Exactly solvable pieces for the spin-1/2 Heisenberg model on the square-octagon lattice with the diameters of its octagons, J = (1, 1, 1)

Spins 1/2 sit on the infinite square-octagon lattice with the diameters of its octagons. Its 2D cell has four sites (A1 to A4), and A4(0,−1) is A4 shifted by (0,−1) cells. Each cell's ten bonds form three symmetry classes:
class 1, J₁ = 1: A1–A2, A1–A3, A2–A4, A3–A4 (making squares)
class 2, J₂ = 1: A1–A4(0,−1), A2–A3(1,0) (making dimers)
class 3, J₃ = 1: A1–A4(1,−1), A1–A4(−1,−1), A2–A3(1,1), A2–A3(1,−1) (diameters, making chains)
H = Σ J Sᵢ·Sⱼ counts each bond once, with ħ = 1. Bound the ground-state energy per site, e.

Decimal bounds are rounded outwards (lower ones down, upper ones up). Gaps and percentages come from the printed numbers.

Let cₖ be the mean of ⟨S·S⟩ over class k. The classes have 1, 1/2 and 1 bonds per site, so e = c₁ + (1/2)c₂ + c₃. An operator inequality on a small piece, averaged over its symmetry copies, constrains c₁, c₂ and c₃ in any state. Minimizing e under such constraints gives a lower bound. A piece's sites are numbered as listed, and a sum of spins shares its letter with its quantum number.

Single bonds allow −3/4 ≤ c₁, c₂, c₃ ≤ 1/4, so e ≥ −15/8, with the optimum c = (−3/4, −3/4, −3/4).

Stars.
(a) On the five-arm star {A1, A2, A3, A4(0,−1), A4(1,−1), A4(−1,−1)}, K = S₂+…+S₆ and T = S₁+K give S₁·K = (1/2)T(T+1) − (1/2)K(K+1) − 3/8, with minimum −7/4 at (K, T) = (5/2, 2) (next −5/4 at (3/2, 1), then −3/4 at (1/2, 0)). Its bonds 1–2, 1–3 (class 1), 1–4 (class 2) and 1–5, 1–6 (class 3) give 2c₁ + c₂ + 2c₃ ≥ −7/4, which the last optimum's −15/4 violates.
By (a), e = (1/2)(2c₁ + c₂ + 2c₃) ≥ −7/8, now at c = (−1/4, −3/4, −1/4).

Complete multipartite pieces.
(b) On the square {A1, A4, A2, A3} (opposite corners first), K = S₁+S₂, L = S₃+S₄ and T = K+L give K·L = (1/2)T(T+1) − (1/2)L(L+1) − (1/2)K(K+1), with minimum −2 at (K, L, T) = (1, 1, 0) (next −1 at (1, 1, 1)). Its four bonds of class 1 give 4c₁ ≥ −2, which the last optimum's −1 satisfies.
They gain nothing, as c = (−1/4, −3/4, −1/4) still satisfies all 3 inequalities kept for these pieces. The others are 2c₂ + 2c₃ ≥ −2, from equal weights on the square {A1, A1(1,0), A4(0,−1), A4(1,−1)} (opposite corners first); and 2c₁ + 2c₃ ≥ −2, from equal weights on the square {A1, A2(−1,−1), A3, A4(−1,−1)} (opposite corners first).

Trial states give upper bounds.
Put A2 and A3 down and A1 and A4 up, reversing with each step along the second axis. Then 4 of 4, 1 of 2 and 4 of 4 bonds are antiparallel, so c = (−1/4, 0, −1/4) and e ≤ −1/2 = −0.5.
On each antiparallel bond, with i up and j down, now apply exp(−2iθ SˣᵢSʸⱼ), and write s = sin θ, u = cos θ. These gates commute, and a partner of spin S shortens a site's mean spin by u^(2S). Summing 2S over a site's partners gives m = 5 (A1, A4) and 4 (A2, A3). With g = uᵐ⁻¹, a gated bond's ⟨S·S⟩ is multiplied by gᵢgⱼ + s(gᵢ + gⱼ), and any other's by u^(2S) for each partner that its ends don't share:
  c₁ = −(1/4)u⁷ − (1/4)su³ − (1/4)su⁴
  c₂ = −(1/4)su⁴
  c₃ = −(1/8)u⁶ − (1/8)u⁸ − (1/4)su³ − (1/4)su⁴
At s = 0.25, c ≈ (−0.31112, −0.05493, −0.31122) and e ≤ −0.6498.
Or isolate the square {A1, A4, A2, A3}, repeated in every cell. Rotation-averaged ground states make all other bonds vanish. On {A1, A4, A2, A3}, the levels are those of (b). So e ≤ (−2)/4 = −1/2 = −0.5.

Each row keeps the pieces above it, except in the last column. Gaps run from the exact fractions above to the −0.6498 of the gated state, relative to its magnitude.
pieces added | inequalities kept for these pieces (the strongest for each left side) | e ≥ | gap | e ≥ from these and single bonds
single bonds | 6 | −1.8750 | 189% | −1.8750
stars | 13 | −0.8750 | 35% | −0.8750
complete multipartite pieces | 3 | −0.8750 | 35% | −1.2500
The last column also rests on:
  for complete multipartite pieces, e = (1/8)(4c₁) + (1/4)(2c₂ + 2c₃) + (1/4)(2c₁ + 2c₃) ≥ −1/4 − 1/2 − 1/2 = −5/4
Of the inequalities kept in all rows together, twelve aren't printed above, as no bound in the table needs them.

So −0.8750 ≤ e ≤ −0.6498. With e ≤ −0.6498, single bonds and the lettered inequalities force c₁ ≥ −0.500; c₃ ≤ 0.226.

Varying J₃ alone also uses:
  2c₁ + c₂ ≥ −5/4, from equal weights on the three-arm star {A1, A2, A3, A4(0,−1)}
  c₂ + 2c₃ ≥ −5/4, from equal weights on the three-arm star {A1, A4(0,−1), A4(1,−1), A4(−1,−1)}
  2c₁ + 2c₃ ≥ −3/2, from equal weights on the four-arm star {A1, A2, A3, A4(1,−1), A4(−1,−1)}
The bound is then a broken line:
J₃ | optimal c | e ≥
0 to 1 | (−1/4, −3/4, −1/4) | −5/8 − (1/4)J₃
1 to 2 | (−1/4, −1/4, −1/2) | −3/8 − (1/2)J₃